Anticommuting sets for a multi-spin Ising model in a transverse field on a graph of seven sites and ten bonds

Each site has a spin ½ with Pauli matrices X, Y, Z, and a string is a product of these. Enclose the lowest eigenvalue E₀ of
  (a) H = 2Z₁Z₂Z₃Z₅ + 4Z₂Z₄Z₅Z₇ + 2Z₃Z₅Z₇ + 2Z₃Z₄Z₆Z₇ − X₁ − X₂ − X₃ − X₄ − X₅ − X₆ − X₇
  (b) H = 3Z₁Z₂Z₃Z₅ + 2Z₂Z₄Z₅Z₇ + 2Z₃Z₅Z₇ + 3Z₃Z₄Z₆Z₇ − 3X₁ − 3X₂ − 3X₃ − 3X₄ − 2X₅ − 3X₆ − 2X₇

Bounds are rounded outwards (lower ones down, upper ones up). Percentages come from the rounded numbers as printed.

(a) Giving each term its own lowest eigenvalue, E₀ ≥ −17. These terms anticommute:
  Z₁Z₂Z₃Z₅ with X₁, X₂, X₃, X₅
  Z₂Z₄Z₅Z₇ with X₂, X₄, X₅, X₇
  Z₃Z₅Z₇ with X₃, X₅, X₇
  Z₃Z₄Z₆Z₇ with X₃, X₄, X₆, X₇
A sum Σ aP of mutually anticommuting strings squares to Σ a², so it is at least −√(Σ a²). Splitting the terms into such groups,
  −X₃ + 2Z₁Z₂Z₃Z₅ ≥ −√(1 + 4) = −√5
  −X₄ + 2Z₃Z₄Z₆Z₇ ≥ −√(1 + 4) = −√5
  −X₅ + 2Z₃Z₅Z₇ ≥ −√(1 + 4) = −√5
  −X₇ + 4Z₂Z₄Z₅Z₇ ≥ −√(1 + 16) = −√17
  −X₁ − X₂ − X₆ ≥ −3 (term by term)
and E₀ ≥ −3 − 3√5 − √17 ≥ −13.8314.

Putting a = ⟨P⟩ gives Σ⟨P⟩² ≤ 1 on any such set. These inequalities can be added with weights, even where the sets overlap. The weighted sets
  3 × {Z₁Z₂Z₃Z₅, X₁}
  1 × {Z₁Z₂Z₃Z₅, X₂}
  2 × {Z₃Z₅Z₇, X₃}
  2 × {Z₃Z₅Z₇, X₅}
  2 × {Z₂Z₄Z₅Z₇, X₂}
  3 × {Z₂Z₄Z₅Z₇, X₄}
  1 × {Z₂Z₄Z₅Z₇, X₅}
  3 × {Z₂Z₄Z₅Z₇, X₇}
  1 × {Z₃Z₄Z₆Z₇, X₃}
  3 × {Z₃Z₄Z₆Z₇, X₆}
add up to 4⟨Z₁Z₂Z₃Z₅⟩² + 9⟨Z₂Z₄Z₅Z₇⟩² + 4⟨Z₃Z₅Z₇⟩² + 4⟨Z₃Z₄Z₆Z₇⟩² + 3⟨X₁⟩² + 3⟨X₂⟩² + 3⟨X₃⟩² + 3⟨X₄⟩² + 3⟨X₅⟩² + 3⟨X₆⟩² + 3⟨X₇⟩² ≤ 21. By Cauchy–Schwarz, with each squared coupling divided by its coefficient in that sum,
  ⟨H⟩² ≤ 21·(4/4 + 16/9 + 4/4 + 4/4 + 1/3 + 1/3 + 1/3 + 1/3 + 1/3 + 1/3 + 1/3) = 448/3,
so E₀ ≥ −8√21/3 ≥ −12.2203.

For an upper bound, take these blocks side by side (unnormalized, with Z = 1 on ↑):
  |↑⟩ + 4|↓⟩ on site 1, with ⟨X₁⟩ = 8/17, ⟨Z₁⟩ = −15/17
  |↑↓↑⟩ + |↓↑↑⟩ + 7|↓↓↑⟩ on sites 2, 3 and 5, with ⟨X₂⟩ = ⟨X₃⟩ = 14/51, ⟨Z₃⟩ = ⟨Z₂Z₅⟩ = ⟨Z₃Z₅⟩ = −49/51, ⟨X₅⟩ = 0, ⟨Z₂Z₃Z₅⟩ = 47/51
  7|↑↑↑⟩ + 2|↑↓↑⟩ + |↓↑↑⟩ on sites 4, 6 and 7, with ⟨X₄⟩ = 7/27, ⟨X₆⟩ = 14/27, ⟨X₇⟩ = 0, ⟨Z₇⟩ = 1, ⟨Z₄Z₇⟩ = 26/27, ⟨Z₄Z₆Z₇⟩ = 22/27
A term's mean is the product of its parts' means in the blocks. This gives ⟨H⟩ = 2·(−15/17)·(47/51) + 4·(−49/51)·(26/27) + 2·(−49/51) + 2·(−49/51)·(22/27) − 8/17 − 14/51 − 14/51 − 7/27 − 14/27 ≤ −10.6117.

Hence −12.2203 ≤ E₀ ≤ −10.6117, a gap of 15% of the trial energy's depth below the spectrum's mean (at 0). Numerically (uncertified) E₀ ≈ −11.1726, so the lower bound has 65% of the slack. In the numerical ground state the sets have Σ⟨P⟩² ≈ 0.93, 0.70, 0.89, 0.85, 0.91, 0.91, 0.87, 0.87, 0.70, 0.93. Equality in the bound would need, among other things, ⟨X₅⟩ ≈ 0.57, ⟨X₇⟩ ≈ 0.57 and ⟨X₃⟩ ≈ 0.57, where that state has 0.30, 0.30 and 0.36.

(b) Term by term, E₀ ≥ −29. Grouping the terms,
  −3X₂ + 3Z₁Z₂Z₃Z₅ ≥ −√(9 + 9) = −3√2
  −3X₃ + 2Z₃Z₅Z₇ ≥ −√(9 + 4) = −√13
  −3X₄ + 2Z₂Z₄Z₅Z₇ ≥ −√(9 + 4) = −√13
  −3X₆ + 3Z₃Z₄Z₆Z₇ ≥ −√(9 + 9) = −3√2
  −3X₁ − 2X₅ − 2X₇ ≥ −7 (term by term)
and E₀ ≥ −7 − 6√2 − 2√13 ≥ −22.6964.

The weighted sets
  3 × {Z₁Z₂Z₃Z₅, X₁}
  3 × {Z₁Z₂Z₃Z₅, X₂}
  2 × {Z₃Z₅Z₇, X₅}
  1 × {Z₃Z₅Z₇, X₇}
  3 × {Z₂Z₄Z₅Z₇, X₄}
  1 × {Z₂Z₄Z₅Z₇, X₇}
  3 × {Z₃Z₄Z₆Z₇, X₃}
  3 × {Z₃Z₄Z₆Z₇, X₆}
add up to 6⟨Z₁Z₂Z₃Z₅⟩² + 4⟨Z₂Z₄Z₅Z₇⟩² + 3⟨Z₃Z₅Z₇⟩² + 6⟨Z₃Z₄Z₆Z₇⟩² + 3⟨X₁⟩² + 3⟨X₂⟩² + 3⟨X₃⟩² + 3⟨X₄⟩² + 2⟨X₅⟩² + 3⟨X₆⟩² + 2⟨X₇⟩² ≤ 19. By Cauchy–Schwarz,
  ⟨H⟩² ≤ 19·(9/6 + 4/4 + 4/3 + 9/6 + 9/3 + 9/3 + 9/3 + 9/3 + 4/2 + 9/3 + 4/2) = 1387/3,
so E₀ ≥ −21.5020.

For an upper bound, start from the state with X₁ = X₂ = X₃ = X₄ = X₅ = X₆ = X₇ = 1. With c = cos θ and s = sin θ, U = exp(iθG/2) has U†PU = cP + i·sPG if P anticommutes with G. Apply U in turn for
  G = Y₃Z₄Z₆Z₇, c₁ = 24/25, s₁ = −7/25
  G = Z₁Y₂Z₃Z₅, c₂ = 24/25, s₂ = −7/25
  G = Z₃Y₅Z₇, c₃ = 24/25, s₃ = −7/25
Only products of the fixed strings have nonzero means in the starting state, so ⟨Z₁Z₂Z₃Z₅⟩ = s₂c₃ = −168/625, ⟨Z₂Z₄Z₅Z₇⟩ = 0, ⟨Z₃Z₅Z₇⟩ = c₂s₃ = −168/625, ⟨Z₃Z₄Z₆Z₇⟩ = s₁ = −7/25, ⟨X₁⟩ = ⟨X₂⟩ = c₂ = 24/25, ⟨X₃⟩ = c₁c₂c₃ = 13824/15625, ⟨X₄⟩ = ⟨X₆⟩ = c₁ = 24/25, ⟨X₅⟩ = c₂c₃ = 576/625, ⟨X₇⟩ = c₁c₃ = 576/625. This gives ⟨H⟩ = 3·(−168/625) + 2·(−168/625) + 3·(−7/25) − 3·(24/25) − 3·(24/25) − 3·(13824/15625) − 3·(24/25) − 2·(576/625) − 3·(24/25) − 2·(576/625) ≤ −20.0446.

Hence −21.5020 ≤ E₀ ≤ −20.0446, a gap of 7.3% of the trial energy's depth below the spectrum's mean (at 0). Numerically E₀ ≈ −20.3442, so the lower bound has 79% of the slack. In the ground state the sets have Σ⟨P⟩² ≈ 1.00, 0.96, 0.90, 0.90, 0.92, 0.85, 0.86, 1.00. Equality in the bound would need, among other things, ⟨Z₃Z₅Z₇⟩ ≈ −0.59, ⟨Z₁Z₂Z₃Z₅⟩ ≈ −0.44 and ⟨Z₃Z₄Z₆Z₇⟩ ≈ −0.44, where that state has −0.31, −0.28 and −0.28.